Ising frustrated two-leg ladder, with J₁, J₂, J₃, J₄, J₅ and h

Each cell of an infinite frustrated two-leg ladder has spins a and b, each ±1. A prime marks a spin of the previous cell, and a double prime one of the cell before that. The energy is the sum over cells of w = J₁ab + J₂(aa′ + bb′) + J₃(ab′ + ba′) + J₄(aa″ + bb″) + J₅(aba′ + abb′ + aa′b′ + ba′b′) − h(a + b). Bound the least energy per cell, E₀, over all sequences, for (J₁, J₂, J₃, J₄, J₅, h) = (2, −4, 3, 3, 2, 7), (−2, 1, 1, 2, −1, 4) and (−1, −4, 3, 5, 4, 15).

Write a cell (a, b) as U = ++, X = +−, Y = −+ or D = −−. A sequence is a walk v → v′ on 16 states, the last two cells, and w(x) is the cost of appending x. For any function u, u(v′) − u(v) telescopes, so E₀ ≥ min [w + u(v′) − u(v)] over all steps. Any cycle's mean cost is an upper bound, and the best u reaches the minimum mean cycle.

For (2, −4, 3, 3, 2, 7), no step is cheaper than appending Y to XY, so E₀ ≥ −2 − 8 − 6 − 6 = −22. Howard's policy iteration chooses one step p from each state, at first the cheapest. It keeps the best cycle, reroutes the states that miss it, and solves u(v) = w − (cycle mean) + u(v′) along p. The next round takes the steps of least w + u(v′). The table gives each round's p, after rerouting, and its u.

v | w(U) | w(X) | w(Y) | w(D) | p₁ | u₁ | p₂ | u₂
UU | 0 | −6 | −6 | 12 | X | 26/3 | X | 26/3
UX | −10 | −16 | 12 | 14 | X | 0 | X | 0
UY | −10 | 12 | −16 | 14 | Y | 0 | Y | 0
UD | −4 | 2 | 2 | 0 | U | 22 | X | 12
XU | −6 | 0 | −12 | 18 | Y | 8/3 | Y | 8/3
XX | −16 | −10 | 6 | 20 | U | 4/3 | U | 4/3
XY | −16 | 18 | −22 | 20 | Y | −6 | Y | −6
XD | −10 | 8 | −4 | 6 | U | 16 | Y | 6
YU | −6 | −12 | 0 | 18 | X | 8/3 | X | 8/3
YX | −16 | −22 | 18 | 20 | X | −6 | X | −6
YY | −16 | 6 | −10 | 20 | U | 4/3 | U | 4/3
YD | −10 | −4 | 8 | 6 | U | 16 | X | 6
DU | −12 | −6 | −6 | 24 | U | 34/3 | X | 26/3
DX | −22 | −16 | 12 | 26 | U | −14/3 | U | −14/3
DY | −22 | 12 | −16 | 26 | U | −14/3 | U | −14/3
DD | −16 | 2 | 2 | 12 | U | 10 | U | 22/3

Gaps are relative to the full range of the energy per cell, from the minimum to the maximum mean cycle, 98/3.
Round 1: repeating (XUYYUX) gives E₀ ≤ −44/3. A worst step, UD → DX, gives E₀ ≥ 2 − 14/3 − 22 = −74/3, a gap of 31%.
Round 2: repeating (XUYYUX) gives E₀ ≤ −44/3. Take u = u₂. Then no excess Δ = w + u(v′) − u(v) + 44/3 is negative:

v | u | Δ(U) | Δ(X) | Δ(Y) | Δ(D)
UU | 26/3 | 44/3 | 0 | 0 | 30
UX | 0 | 22/3 | 0 | 62/3 | 104/3
UY | 0 | 22/3 | 62/3 | 0 | 104/3
UD | 12 | 22/3 | 0 | 0 | 10
XU | 8/3 | 44/3 | 12 | 0 | 42
XX | 4/3 | 0 | 14/3 | 40/3 | 118/3
XY | −6 | 22/3 | 98/3 | 0 | 140/3
XD | 6 | 22/3 | 12 | 0 | 22
YU | 8/3 | 44/3 | 0 | 12 | 42
YX | −6 | 22/3 | 0 | 98/3 | 140/3
YY | 4/3 | 0 | 40/3 | 14/3 | 118/3
YD | 6 | 22/3 | 0 | 12 | 22
DU | 26/3 | 8/3 | 0 | 0 | 42
DX | −14/3 | 0 | 14/3 | 76/3 | 154/3
DY | −14/3 | 0 | 76/3 | 14/3 | 154/3
DD | 22/3 | 0 | 14/3 | 14/3 | 80/3

Δ vanishes along YY → YU → UX → XX → XU → UY → YY, which repeats (UXXUYY), so E₀ = (2J₂ − J₁ − 2J₃ − 2J₄ − 4J₅ − 2h)/3 = −44/3. No other cycle ties. A cheapest fault, …(UXXUYY) Y (UXXUYY)…, pays 14/3 on YY → YY. Now vary J₂ alone. As E₀ is concave, certificates at the crossings and limits (not shown) prove the whole table.

a ground state | E₀ | range
(X) | 2J₂ − 2 | J₂ ≤ −15/2
(UXXUYY) | (2J₂ − 36)/3 | −15/2 ≤ J₂ ≤ 3/2
(UXUY) | −11 | 3/2 ≤ J₂ ≤ 9/2
(UXY) | (−24 − 2J₂)/3 | 9/2 ≤ J₂ ≤ 15/2
(UD) | 2 − 2J₂ | J₂ ≥ 15/2

For (−2, 1, 1, 2, −1, 4), no step is cheaper than appending U to DD, so E₀ ≥ −2 − 2 − 2 − 4 − 8 = −18.

v | w(U) | w(X) | w(Y) | w(D) | p₁ | u₁ | p₂ | u₂
UU | −6 | 4 | 4 | −2 | U | 0 | D | 0
UX | −4 | 2 | 2 | 0 | U | −2 | D | −2
UY | −4 | 2 | 2 | 0 | U | −2 | D | −2
UD | −10 | 0 | 0 | 10 | U | −12 | U | −20/3
XU | −10 | 8 | 0 | 2 | U | −4 | U | −4/3
XX | −8 | 6 | −2 | 4 | U | −6 | U | −2/3
XY | −8 | 6 | −2 | 4 | U | −6 | U | −2/3
XD | −14 | 4 | −4 | 14 | U | −16 | U | −32/3
YU | −10 | 0 | 8 | 2 | U | −4 | U | −4/3
YX | −8 | −2 | 6 | 4 | U | −6 | U | −2/3
YY | −8 | −2 | 6 | 4 | U | −6 | U | −2/3
YD | −14 | −4 | 4 | 14 | U | −16 | U | −32/3
DU | −14 | 4 | 4 | 6 | U | −8 | U | −16/3
DX | −12 | 2 | 2 | 8 | U | −10 | U | −14/3
DY | −12 | 2 | 2 | 8 | U | −10 | U | −14/3
DD | −18 | 0 | 0 | 18 | U | −20 | U | −44/3

Gaps are relative to the full range, 80/3.
Round 1: repeating (U) gives E₀ ≤ −6. A worst step, UU → UD, gives E₀ ≥ −2 − 12 = −14, a gap of 30%.
Round 2: repeating (DUU) gives E₀ ≤ −26/3. Take u = u₂. Then no excess Δ = w + u(v′) − u(v) + 26/3 is negative:

v | u | Δ(U) | Δ(X) | Δ(Y) | Δ(D)
UU | 0 | 8/3 | 32/3 | 32/3 | 0
UX | −2 | 16/3 | 12 | 12 | 0
UY | −2 | 16/3 | 12 | 12 | 0
UD | −20/3 | 0 | 32/3 | 32/3 | 32/3
XU | −4/3 | 0 | 16 | 8 | 16/3
XX | −2/3 | 0 | 44/3 | 20/3 | 8/3
XY | −2/3 | 0 | 44/3 | 20/3 | 8/3
XD | −32/3 | 0 | 56/3 | 32/3 | 56/3
YU | −4/3 | 0 | 8 | 16 | 16/3
YX | −2/3 | 0 | 20/3 | 44/3 | 8/3
YY | −2/3 | 0 | 20/3 | 44/3 | 8/3
YD | −32/3 | 0 | 32/3 | 56/3 | 56/3
DU | −16/3 | 0 | 16 | 16 | 40/3
DX | −14/3 | 0 | 44/3 | 44/3 | 32/3
DY | −14/3 | 0 | 44/3 | 44/3 | 32/3
DD | −44/3 | 0 | 56/3 | 56/3 | 80/3

Δ vanishes along UD → DU → UU → UD, which repeats (UUD), so E₀ = (3J₁ − 2J₂ − 2J₃ − 2J₄ + 4J₅ − 2h)/3 = −26/3. No other cycle ties. A cheapest fault, …(UUD) UUUD (UUD)…, pays 8/3 on UU → UU. Now vary J₅ alone.

a ground state | E₀ | range
(U) | 4J₅ − 2 | J₅ ≤ −2
(UUD) | (4J₅ − 22)/3 | −2 ≤ J₅ ≤ 1
(UXUY) | −4 − 2J₅ | 1 ≤ J₅ ≤ 9
(D) | 14 − 4J₅ | J₅ ≥ 9

For (−1, −4, 3, 5, 4, 15), no step is cheaper than appending U to DX, so E₀ ≥ −1 − 10 − 8 − 30 = −49.

v | w(U) | w(X) | w(Y) | w(D) | p₁ | u₁ | p₂ | u₂ | p₃ | u₃
UU | −7 | −7 | −7 | 21 | U | 0 | X | 16 | X | 16
UX | −29 | −13 | 15 | 27 | U | −32 | X | 0 | X | 0
UY | −29 | 15 | −13 | 27 | U | −32 | Y | 0 | Y | 0
UD | −19 | 9 | 9 | 1 | U | −32 | D | 24 | X | 12
XU | −17 | 3 | −17 | 31 | U | −10 | Y | 6 | Y | 6
XX | −39 | −3 | 5 | 37 | U | −42 | U | −10 | U | −10
XY | −39 | 25 | −23 | 37 | U | −42 | Y | −10 | Y | −10
XD | −29 | 19 | −1 | 11 | U | −42 | Y | 2 | Y | 2
YU | −17 | −17 | 3 | 31 | U | −10 | X | 6 | X | 6
YX | −39 | −23 | 25 | 37 | U | −42 | X | −10 | X | −10
YY | −39 | 5 | −3 | 37 | U | −42 | U | −10 | U | −10
YD | −29 | −1 | 19 | 11 | U | −42 | X | 2 | X | 2
DU | −27 | −7 | −7 | 41 | U | −20 | X | 16 | U | 12
DX | −49 | −13 | 15 | 47 | U | −52 | U | −20 | U | −20
DY | −49 | 15 | −13 | 47 | U | −52 | U | −20 | U | −20
DD | −39 | 9 | 9 | 21 | U | −52 | U | 0 | U | −4

Gaps are relative to the full range, 56.
Round 1: repeating (U) gives E₀ ≤ −7. A worst step, UU → UX, gives E₀ ≥ −7 − 32 = −39, a gap of 57%.
Round 2: repeating (XUYYUX) gives E₀ ≤ −23. A worst step, UD → DX, gives E₀ ≥ 9 − 20 − 24 = −35, a gap of 21%.
Round 3: repeating (XUYYUX) gives E₀ ≤ −23. Take u = u₃. Then no excess Δ = w + u(v′) − u(v) + 23 is negative:

v | u | Δ(U) | Δ(X) | Δ(Y) | Δ(D)
UU | 16 | 16 | 0 | 0 | 40
UX | 0 | 0 | 0 | 28 | 52
UY | 0 | 0 | 28 | 0 | 52
UD | 12 | 4 | 0 | 0 | 8
XU | 6 | 16 | 20 | 0 | 60
XX | −10 | 0 | 20 | 28 | 72
XY | −10 | 0 | 48 | 0 | 72
XD | 2 | 4 | 20 | 0 | 28
YU | 6 | 16 | 0 | 20 | 60
YX | −10 | 0 | 0 | 48 | 72
YY | −10 | 0 | 28 | 20 | 72
YD | 2 | 4 | 0 | 20 | 28
DU | 12 | 0 | 4 | 4 | 64
DX | −20 | 0 | 20 | 48 | 92
DY | −20 | 0 | 48 | 20 | 92
DD | −4 | 0 | 16 | 16 | 44

Δ vanishes along UY → YU → UX → XU → UY, which repeats (UXUY), so E₀ = −2J₅ − h = −23. Other cycles, such as (UXUYY) and (UXXUY), have no excess either. In all, 8 steps on 6 states lie on such cycles. The largest eigenvalue of their adjacency matrix is the root 1.3247 of x³ − x − 1, whose logarithm, 0.281, is the residual entropy per cell. Now vary J₃ alone.

a ground state | E₀ | range
(U) | 2J₃ − 13 | J₃ ≤ −5
(UXUY) | −23 | −5 ≤ J₃ ≤ 3
(UXXUYY) | (−63 − 2J₃)/3 | 3 ≤ J₃ ≤ 18
(X) | 3 − 2J₃ | J₃ ≥ 18